The equation of state of the t–Jz model on the zigzag ladder

Spin-½ electrons move on an infinite one-dimensional lattice, and the operators c are projected so that no site is doubly occupied. The bonds are of two types:
  α (first neighbours): j–(j+1), with t = 1
  β (second neighbours): j–(j+2), with t = −1
Each site has four bonds.

  H = Σ_bonds [−t T_ij + Jz(Sᶻ_i Sᶻ_j − (1/4) n_i n_j)],

with T_ij = Σ_σ (c†_iσ c_jσ + h.c.), n_i = n_i↑ + n_i↓ and S_i the spin at i. Here Jz = 1.5. Let e(n) be the ground-state energy per site at n electrons per site. What do bounds on it prove about the chemical potential, the charge gap at n = 1/2 and phase separation?

Bounds are rounded outwards (lower ones down, upper ones up), and the lines' intercepts down. Percentages come from the printed numbers.

Lower bounds come from Anderson's argument. In a symmetry-averaged state equivalent terms have equal means, so one cell of H − μ Σ n_i has the same mean as any cluster operator h with the same total coefficient for each type of term. That mean is at least the lowest level of h over all particle numbers. The coefficients are optimized on the sites 0 1 2 3 4, and then on 0 1 2 3 4 5 6 7 8, there with T_ij and S_i·S_j allowed on further pairs, in 7 s a point. Upper bounds are from matrix-product states of bond dimension up to 56. The gap between the two is given relative to the energy that the upper bound gains over uncorrelated sites, filled at random.

At n = 1/2, with sites numbered from 1 as listed, the coefficients on five sites, at μ = −1.16, round to
  h = −0.34(T_12 + T_45)/2 − 0.66(T_23 + T_34)/2 + 0.65(T_13 + T_35)/2 + 0.35 T_24 + 0.72(Sᶻ_1 Sᶻ_2 + Sᶻ_4 Sᶻ_5)/2 + 0.78(Sᶻ_2 Sᶻ_3 + Sᶻ_3 Sᶻ_4)/2 + 0.97(Sᶻ_1 Sᶻ_3 + Sᶻ_3 Sᶻ_5)/2 + 0.53 Sᶻ_2 Sᶻ_4 + 0.055(n_1 n_2 + n_4 n_5)/2 − 0.43(n_2 n_3 + n_3 n_4)/2 − 0.265(n_1 n_3 + n_3 n_5)/2 − 0.11 n_2 n_4 + 0.05(n_1 + n_5)/2 + 0.5(n_2 + n_4)/2 + 0.61 n_3.
With 0, 1, 2, … electrons the lowest levels are about 0.00, −0.24, −0.582, −0.583, −0.582, 0.03. The proved minimum gives e ≥ −0.5830 − 1.16 × 0.5 = −1.163.

The table's other lower bounds, including all those on 9 sites, come from separate certificates that are not shown. Unless stated otherwise, what follows uses the better lower bound in each row. Each certificate holds at every density, as a line of slope μ below e(n).
n | lower bound, 5 sites | lower bound, 9 sites | upper bound | uncorrelated sites | gap | the better bound's line
1/5 | −0.523 | −0.493 | −0.467 | −0.030 | 5.9% | −0.001 − 2.46n
1/4 | −0.653 | −0.602 | −0.577 | −0.047 | 4.7% | −0.076 − 2.107n
1/3 | −0.871 | −0.774 | −0.746 | −0.083 | 4.2% | −0.103 − 2.014n
1/2 | −1.163 | −1.063 | −1.030 | −0.188 | 3.9% | −0.345 − 1.437n
2/3 | −1.349 | −1.277 | −1.235 | −0.333 | 4.7% | −0.614 − 0.995n
3/4 | −1.399 | −1.320 | −1.284 | −0.422 | 4.2% | −1.198 − 0.163n
4/5 | −1.409 | −1.310 | −1.277 | −0.480 | 4.1% | −1.794 + 0.604n
Exactly, e(0) = 0.

Since e is convex, its slopes on either side of n lie between those of any chords to a lower and a higher density. The best chords give:
  n = 1/5: μ ≥ (−0.493 − 0)/0.2 ≥ −2.47 and μ ≤ (−0.746 + 0.493)/(2/15) ≤ −1.89
  n = 1/4: μ ≥ (−0.602 − 0)/0.25 ≥ −2.41 and μ ≤ (−0.746 + 0.602)/(1/12) ≤ −1.72
  n = 1/3: μ ≥ (−0.774 + 0.467)/(2/15) ≥ −2.31 and μ ≤ (−1.030 + 0.774)/(1/6) ≤ −1.53
  n = 1/2: μ ≥ (−1.063 + 0.746)/(1/6) ≥ −1.91 and μ ≤ (−1.235 + 1.063)/(1/6) ≤ −1.03
  n = 2/3: μ ≥ (−1.277 + 1.030)/(1/6) ≥ −1.49 and μ ≤ (−1.284 + 1.277)/(1/12) ≤ −0.08
  n = 3/4: μ ≥ (−1.320 + 1.235)/(1/12) ≥ −1.02 and μ ≤ (−1.277 + 1.320)/0.05 ≤ 0.86
  n = 4/5: μ ≥ (−1.310 + 1.284)/0.05 ≥ −0.52
The charge gap at n = 1/2, the jump of the slope, is at most −1.03 + 1.91 = 0.88. Chords cannot show that it is positive.

If two densities coexist, e is linear between them. That rules out these pairs, and any that enclose them:
  0 and 1/3: mixed with weights 2/5 and 3/5, they have energy at least −0.465, but e(1/5) ≤ −0.467;
  1/3 and 2/3: mixed with weights 1/2 and 1/2, they have energy at least −1.026, but e(1/2) ≤ −1.030;
  1/2 and 3/4: mixed with weights 1/3 and 2/3, they have energy at least −1.2344, but e(2/3) ≤ −1.235.

At a given μ the density minimizes e − μn. A line a + sn and a trial value Φ of e − μn then require a + (s − μ)n ≤ Φ.
  At μ = −1.8 the state with n = 1/3 reaches −0.146, so n ≥ (−0.146 + 0.076)/(−2.107 + 1.8) ≥ 0.22 and n ≤ (−0.146 + 0.345)/(−1.437 + 1.8) ≤ 0.55.
  At μ = −1.2 the state with n = 2/3 reaches −0.435, so n ≥ (−0.435 + 0.103)/(−2.014 + 1.2) ≥ 0.40 and n ≤ (−0.435 + 1.198)/(−0.163 + 1.2) ≤ 0.74.
  At μ = −0.6 the state with n = 2/3 reaches −0.835, so n ≥ (−0.835 + 0.345)/(−1.437 + 0.6) ≥ 0.58 and n ≤ (−0.835 + 1.794)/(0.604 + 0.6) ≤ 0.80.
  At μ = 0 the state with n = 3/4 reaches −1.284, so n ≥ (−1.284 + 0.614)/(−0.995) ≥ 0.67 and n ≤ (−1.284 + 1.794)/0.604 ≤ 0.85.